The hyperfine ground state of a vacancy with 24 nuclei

A spin 1/2, S₁, has H = Σ A S₁·I (model values, MHz) with 3 × ¹¹B (I = 3/2, A = 50), 6 × ¹⁴N (I = 1, A = 12), 3 × ¹⁴N (I = 1, A = 10), 3 × ¹¹B (I = 3/2, A = 4), 6 × ¹¹B (I = 3/2, A = 3) and 3 × ¹⁴N (I = 1, A = 1). Bound the lowest energy E₀.

Bounds are rounded outwards (lower ones down, upper ones up), term by term in the sums for δ. Errors come from the printed bounds.

E₀ is at least the sum of the minima of H's parts, and for spins a ≤ b a dot product lies between −a(b+1) and ab. Nucleus by nucleus, E₀ ≥ −3×50×(1/2)×(3/2 + 1) − 6×12×(1/2)×(1 + 1) − 3×10×(1/2)×(1 + 1) − 3×4×(1/2)×(3/2 + 1) − 6×3×(1/2)×(3/2 + 1) − 3×1×(1/2)×(1 + 1) = −330.

Call the groups' total spins S₂ to S₇. A star of bonds has no sign problem, so by Perron–Frobenius the ground state has each at its largest size, K = 3×3/2 = 9/2 for S₂, 6×1 = 6 for S₃, 3×1 = 3 for S₄, 3×3/2 = 9/2 for S₅, 6×3/2 = 9 for S₆ and 3×1 = 3 for S₇. Lieb–Mattis gives its total spin, S = |9/2 + 6 + 3 + 9/2 + 9 + 3 − 1/2| = 59/2. The collinear state gives E₀ ≤ −(1/2)×(50×9/2 + 12×6 + 10×3 + 4×9/2 + 3×9 + 1×3) = −187.5, and group by group E₀ ≥ −50×(1/2)×(9/2 + 1) − 12×(1/2)×(6 + 1) − 10×(1/2)×(3 + 1) − 4×(1/2)×(9/2 + 1) − 3×(1/2)×(9 + 1) − 1×(1/2)×(3 + 1) = −227.5.

Slice the couplings into nested layers, each with one coupling to a sum of spins S(…):
  38 S₁·S₂ ≥ −38×(1/2)×(9/2 + 1) = −104.5
  2 S₁·S(2,3) ≥ −2×(1/2)×(21/2 + 1) = −11.5
  6 S₁·S(2,3,4) ≥ −6×(1/2)×(27/2 + 1) = −43.5
  S₁·S(2,3,4,5) ≥ −1×(1/2)×(18 + 1) = −9.5
  2 S₁·S(2…6) ≥ −2×(1/2)×(27 + 1) = −28
  S₁·S(2…7) ≥ −1×(1/2)×(30 + 1) = −15.5
So E₀ ≥ −212.5.

For spin 1/2 and A > 0 the ground state has every group up and the central spin down, mixed with single flip-flops. Its energy is −ΣAK/2 − δ, where the secular equation reads δ = Σ A²K/(2ΣAK + 2δ − A). Here 2ΣAK = 750 and A²K = 50²×9/2 = 11250, 12²×6 = 864, 10²×3 = 300, 4²×9/2 = 72, 3²×9 = 81, 1²×3 = 3. The right side falls with δ, so upper and lower bounds alternate, starting from half the largest A:
  δ ≤ 25 gives δ ≥ 11250/750 + 864/788 + 300/790 + 72/796 + 81/797 + 3/799 ≥ 15 + 1.09 + 0.37 + 0.09 + 0.1 + 0.003 = 16.653
  δ ≥ 16.653 gives δ ≤ 11250/733.306 + 864/771.306 + 300/773.306 + 72/779.306 + 81/780.306 + 3/782.306 ≤ 15.35 + 1.13 + 0.39 + 0.1 + 0.11 + 0.004 = 17.084
  δ ≤ 17.084 gives δ ≥ 11250/734.168 + 864/772.168 + 300/774.168 + 72/780.168 + 81/781.168 + 3/783.168 ≥ 15.323 + 1.118 + 0.387 + 0.092 + 0.103 + 0.003 = 17.026
  δ ≥ 17.026 gives δ ≤ 11250/734.052 + 864/772.052 + 300/774.052 + 72/780.052 + 81/781.052 + 3/783.052 ≤ 15.326 + 1.12 + 0.388 + 0.093 + 0.104 + 0.004 = 17.035
So E₀ ≥ −(750/4 + 17.035) = −204.535, and E₀ ≤ −204.526.

From above, couple spins of sizes a and b to c (a ⊗ b → c), step by step. In a coupled state Sᵢ acts as gᵢS(X) (projection theorem), with g = 1 at first. Joining X to Y adds the energy G times the product S(X)·S(Y), where G = Σ A gᵢgⱼ over the bonds between them:
  Align S(2,3) to 21/2: g = 3/7 for spin 9/2 and 4/7 for spin 6.
  Align S(4,5,6,7) to 39/2: g = 2/13 for spin 3, 3/13 for spin 9/2 and 6/13 for spin 9.
  S₁ with S(2,3), 1/2 ⊗ 21/2 → 10: product (110 − 0.75 − 120.75)/2 = −5.75, G = 50×(3/7) + 12×(4/7) = 198/7, energy −2277/14; g scales by (0.75 − 5.75)/110 = −1/22 and 23/22.
  S(1,2,3) with S(4,5,6,7), 10 ⊗ 39/2 → 59/2: product (899.75 − 110 − 399.75)/2 = 195, G = 10×(−1/22)×(2/13) + 4×(−1/22)×(3/13) + 3×(−1/22)×(6/13) + 1×(−1/22)×(2/13) = −2/11, energy −390/11.
So E₀ ≤ −2277/14 − 390/11 < −198.09, with S = 59/2.

Diagonalizing 7 states certifies −204.5322 ≤ E₀ ≤ −204.5321 MHz. Measured from the upper end, and relative to the 17.0321 that it gains below the collinear state, the errors are 737% for nuclei, 135% for groups, 47% for layers, 0.017% for δ's lower bound on E₀ and 38% for the coupled state. At total Sᶻ = 59/2, ⟨Sᶻ⟩ ≈ −0.456 for S₁, 4.460 for S₂, 5.997 for S₃, 2.999 for S₄, 4.500 for S₅, 9.000 for S₆ and 3.000 for S₇.